Lowest level of a polyomino of 16 squares with free and hard walls

· · A · · ·
B C D E F G
H I J K L M
N O · · P ·

In the union of these 16 unit squares, a particle has the energy ∫|∇ψ|² + ∮αψ², so that ∂ψ/∂n + αψ = 0 on the boundary. Here α = ∞ (hard, ψ = 0) along the bottom of NO and the left of P; and α = 0 (free, or Neumann) on every other wall. Bound the lowest eigenvalue λ, in the continuum. How does λ respond to a change of one wall?

Bounds are rounded outwards (lower ones down, upper ones up). Gaps come from the printed bounds.

Along a straight run of squares, the energy per unit probability is at least the lowest level of an interval with the same length and end coefficients.

direction | runs | length | α at the ends | level ≥
along x | A | 1 | 0, 0 | 0
along x | BCDEFG, HIJKLM | 6 | 0, 0 | 0
along x | NO | 2 | 0, 0 | 0
along x | P | 1 | 0, ∞ | 2.467
along y | ADJ, FLP | 3 | 0, 0 | 0
along y | BHN, CIO | 3 | 0, ∞ | 0.274
along y | EK, GM | 2 | 0, 0 | 0

No square's two runs are cheaper than A's, so slicing gives only λ ≥ 0.

From above, try a piecewise bilinear ψ with these corner values:

 ·  · 17 17  ·  ·  ·
14 14 15 15 13 12 12
12 12 13 12 11 10 11
 7  7  9 11  0  7 10
 0  0  0  ·  0  2  ·

Summed over A to P, ∫|∇ψ|² = (24 + 24 + 30 + 40 + 52 + 30 + 16 + 150 + 136 + 48 + 532 + 412 + 52 + 294 + 394 + 184)/6 = 403 and ∫ψ² = (9228 + 6096 + 6576 + 6826 + 5878 + 4776 + 4564 + 3324 + 3850 + 4578 + 2842 + 1954 + 3274 + 588 + 772 + 268)/36 = 3633/2. So λ ≤ 806/3633 ≤ 0.2219.

Hersch's method gives each shared edge its own number p, and adds p∫ψ² over that edge to the energy on one side and −p∫ψ² on the other, which changes nothing in total. Each square then separates into intervals with these Robin coefficients at their ends (α at walls), and λ is at least the lowest square's level. The table gives each interval's two coefficients and its ground state, with rounded constants and coordinates measured within the square, and adds up the exact levels, each rounded down.

square | x ends: ground state | y ends: ground state | level ≥
A | (0, 0): 1 | (0.14, 0): cos(0.366(1−y)) | 0.133
B | (0, −0.13): cosh(0.369x) | (0.3, 0): cos(0.522(1−y)) | −0.136 + 0.272 = 0.136
C | (0.13, −0.17): cosh(0.251x + 0.57) | (0.21, 0): cos(0.443(1−y)) | −0.063 + 0.196 = 0.133
D | (0.17, 0): cos(0.401(1−x)) | (0.13, −0.14): cosh(0.168y + 1.0) | 0.160 − 0.029 = 0.131
E | (0, −0.01): cosh(0.100x) | (0.15, 0): cos(0.378(1−y)) | −0.011 + 0.142 = 0.131
F | (0.01, −0.01): exp(0.01x) | (0.14, 0): cos(0.366(1−y)) | −0.001 + 0.133 = 0.132
G | (0.01, 0): cos(0.0998(1−x)) | (0.13, 0): cos(0.353(1−y)) | 0.009 + 0.124 = 0.133
H | (0, −0.12): cosh(0.353x) | (0.88, −0.3): sin(0.514y + 0.53) | −0.125 + 0.264 = 0.139
I | (0.12, −0.37): cosh(0.566x + 0.22) | (1.01, −0.21): cos(0.679y − 0.98) | −0.321 + 0.461 = 0.140
J | (0.37, −0.05): cos(0.521x − 0.62) | (0, −0.13): cosh(0.369y) | 0.271 − 0.136 = 0.135
K | (0.05, 0.27): cos(0.548x − 0.091) | (0, −0.15): cosh(0.397y) | 0.300 − 0.158 = 0.142
L | (−0.27, −0.3): cosh(0.774x − 0.36) | (1.39, −0.14): sin(0.857y + 0.55) | −0.599 + 0.733 = 0.134
M | (0.3, 0): cos(0.522(1−x)) | (0, −0.13): cosh(0.369y) | 0.272 − 0.136 = 0.136
N | (0, −0.18): cosh(0.437x) | (∞, −0.88): sin(0.593y) | −0.192 + 0.351 = 0.159
O | (0.18, 0): cos(0.412(1−x)) | (∞, −1.01): sinh(0.173y) | 0.169 − 0.031 = 0.138
P | (∞, 0): sin(πx/2) | (0, −1.39): cosh(1.53y) | 2.467 − 2.334 = 0.133

Hence λ ≥ 0.131, set by D and E. Subdividing tightens this. Each row below uses the optimal p on its grid for the lower bound, and Rayleigh–Ritz with piecewise biquadratic functions for the upper one. Graded parts grow as 1:3:5:… from both ends.

parts per side | numbers p | functions | lower | upper | gap/upper | time
1 | 21 | 79 | 0.135 | 0.190 | 29% | 5 ms
2 equal | 106 | 287 | 0.146 | 0.182 | 20% | 10 ms
4 graded | 468 | 1087 | 0.158 | 0.175 | 9.7% | 40 ms
8 graded | 1960 | 4223 | 0.1650 | 0.1718 | 4.0% | 0.2 s
16 graded | 8016 | 16639 | 0.1678 | 0.1707 | 1.7% | 0.8 s

With a single wall changed, the same two methods give these enclosures of λ, for seven of the 14 walls.

wall | α | lower | upper
bottom of NO | ∞ → 0 | 0.0503 | 0.0521
left of P | ∞ → 0 | 0.05268 | 0.05273
right of P | 0 → ∞ | 0.1940 | 0.1990
left of A | 0 → ∞ | 0.2730 | 0.2813
left of BHN | 0 → ∞ | 0.2197 | 0.2252
top of BC | 0 → ∞ | 0.2779 | 0.2868
bottom of M | 0 → ∞ | 0.2176 | 0.2205